Building a superpotential for the attractive Hellmann potential, one function at a time

In the continuum in three dimensions, H = −½∇² + V(r) in atomic units, with V(r) = −(1 + 0.5e^(−2r))/r. Bound the lowest level E with ℓ = 0 and with ℓ = 1 by factorizing H. Errors are relative to the binding energy.

Bounds are rounded outwards (lower ones down, upper ones up). Errors come from the printed numbers, unless stated otherwise.

For ℓ = 0 and any φ(r), let A = d/dr − 1/r + φ. On reduced radial functions H = ½A†A + L, where L = V + ½(φ′ + 2φ/r − φ²), so E ≥ inf L (Barta), as A†A ≥ 0. If the solution of Au = 0 has a finite norm and energy, it gives the upper bound ⟨L⟩. Maximizing inf L is a convex problem. Of 27 candidate terms, each step adds the one that does best and can be rounded and proved in interval arithmetic, with near ties going to the shorter formula. A few of the others, picked by rank, are compared with it, using unrounded and uncertified optima. The tables give each step's bounds, L at a few radii, and the time to round and prove the lower bound. Errors are measured from the middle of the node count's interval.

1. Alone, 1/(5 + r) leaves an error of 6.6%. Using e^(−0.2r) instead would make it 1.4 times as large, and using a constant instead would make it 11 times as large. With φ = 7.5/(5 + r), L = −1/r + 7.5/(r(5 + r)) − 31.875/(5 + r)² − 0.5e^(−2r)/r ≥ −0.708, tightest at r ≈ 0.80. Here u = r (5 + r)^(−15/2).
2. Adding e^(−0.2r) removes 73% of the error. That gain would be 43% as large with r/√(25 + r²), 30% with r e^(−0.2r) and under 1% with 1/√r. With φ = 23.8/(5 + r) − 3.26e^(−0.2r), L = −1/r − 3.26e^(−0.2r)/r + 0.326e^(−0.2r) + 23.8/(r(5 + r)) − 5.3138e^(−0.4r) + 77.588e^(−0.2r)/(5 + r) − 295.12/(5 + r)² − 0.5e^(−2r)/r ≥ −0.676, tightest at r ≈ 1.0. Here u = r (5 + r)^(−23.8) exp(−16.3e^(−0.2r)).
3. Adding r e^(−r²) removes 34% of the error. That gain would be 97% as large with e^(−5r), 71% with 1/(0.2 + r) and 2.5% with a constant. With φ = 23.78/(5 + r) − 3.256e^(−0.2r) − 0.02r e^(−r²), φ′ = −23.78/(5 + r)² + 0.6512e^(−0.2r) + 0.02(2r² − 1)e^(−r²) and L ≥ −0.672, tightest at r ≈ 0.72 and 7.2.
4. Adding r e^(−5r) removes 75% of the error. That gain would be 88% as large with r e^(−0.04r²). With φ = 23.44/(5 + r) − 3.167e^(−0.2r) − 0.049r e^(−r²) − 0.22r e^(−5r), φ′ = −23.44/(5 + r)² + 0.6334e^(−0.2r) + 0.049(2r² − 1)e^(−r²) + 0.22(5r − 1)e^(−5r) and L ≥ −0.6663, tightest at r ≈ 0.74 and 1.7.

A validated node count gives −0.66438696 < E < −0.66438695.
step | lower | error | upper | error | L(0.1) | L(0.51) | L(1) | L(1.9) | L(4) | time
1 | −0.708 | 6.6% | −0.6561 | 1.2% | −0.613 | −0.695 | −0.703 | −0.630 | −0.435 | 20 ms
2 | −0.676 | 1.7% | −0.664344 | 0.0065% | −0.602 | −0.661 | −0.676 | −0.661 | −0.651 | 70 ms
3 | −0.672 | 1.1% | −0.664350 | 0.0056% | −0.6283 | −0.6692 | −0.6698 | −0.6588 | −0.6510 | 0.1 s
4 | −0.6663 | 0.29% | −0.6643819 | 0.00076% | −0.6407 | −0.6646 | −0.6652 | −0.6658 | −0.6550 | 0.2 s

Refitting without one term multiplies the final unrounded error by 11 (1/(5 + r)), 7.6 (e^(−0.2r)), 5.5 (r e^(−r²)) and 4.1 (r e^(−5r)). At step 4 the dual optimum (uncertified), the lowest-energy distribution that these terms can't rule out, puts probabilities 0.0660, 0.5547, 0.3567 and 0.0226 at r ≈ 0.192, 0.737, 1.71 and 6.74. Its ⟨r⟩ ≈ 1.18 and ⟨V⟩ ≈ −1.52 compare with the true 1.19 and −1.51.

For ℓ = 1, L = V + ½(φ′ + 4φ/r − φ²).

1. Alone, e^(−0.05r) leaves an error of 20%. Using 1/(20 + r) instead would make it about the same, and using 1/√r instead would make it 1.5 times as large. With φ = 0.75e^(−0.05r), L = −1/r + 1.5e^(−0.05r)/r − 0.01875e^(−0.05r) − 0.28125e^(−0.1r) − 0.5e^(−2r)/r ≥ −0.152, tightest at r ≈ 5.1.
2. Adding r e^(−0.5r) removes 90% of the error. That gain would be 94% as large with r/(4 + r²). With φ = 0.75e^(−0.05r) − 0.192r e^(−0.5r), L = −1/r + 1.5e^(−0.05r)/r − 0.01875e^(−0.05r) − 0.28125e^(−0.1r) − 0.48e^(−0.5r) + 0.048r e^(−0.5r) + 0.144r e^(−0.55r) − 0.018432r²e^(−r) − 0.5e^(−2r)/r ≥ −0.1292, tightest at r ≈ 2.3 and 6.1.
3. Adding r/(1 + r²) removes 12% of the error. That gain would be 91% as large with r e^(−r²). With φ = 0.75e^(−0.05r) − 0.17r e^(−0.5r) − 0.06r/(1 + r²), φ′ = −0.0375e^(−0.05r) + 0.085(r − 2)e^(−0.5r) + 0.06(1 + r)(r − 1)/(1 + r²)² and L ≥ −0.1289, tightest at r ≈ 5.9.

A validated node count gives −0.12667 < E < −0.12666.
step | lower | error | upper | error | L(1) | L(2.7) | L(4.6) | L(7.2) | L(10) | time
1 | −0.152 | 20% | u ∉ L² | – | 0.087 | −0.117 | −0.151 | −0.144 | −0.124 | 20 ms
2 | −0.1292 | 2.0% | u ∉ L² | – | −0.0989 | −0.1287 | −0.1279 | −0.1281 | −0.1181 | 50 ms
3 | −0.1289 | 1.8% | u ∉ L² | – | −0.1190 | −0.1279 | −0.1279 | −0.1276 | −0.1170 | 0.1 s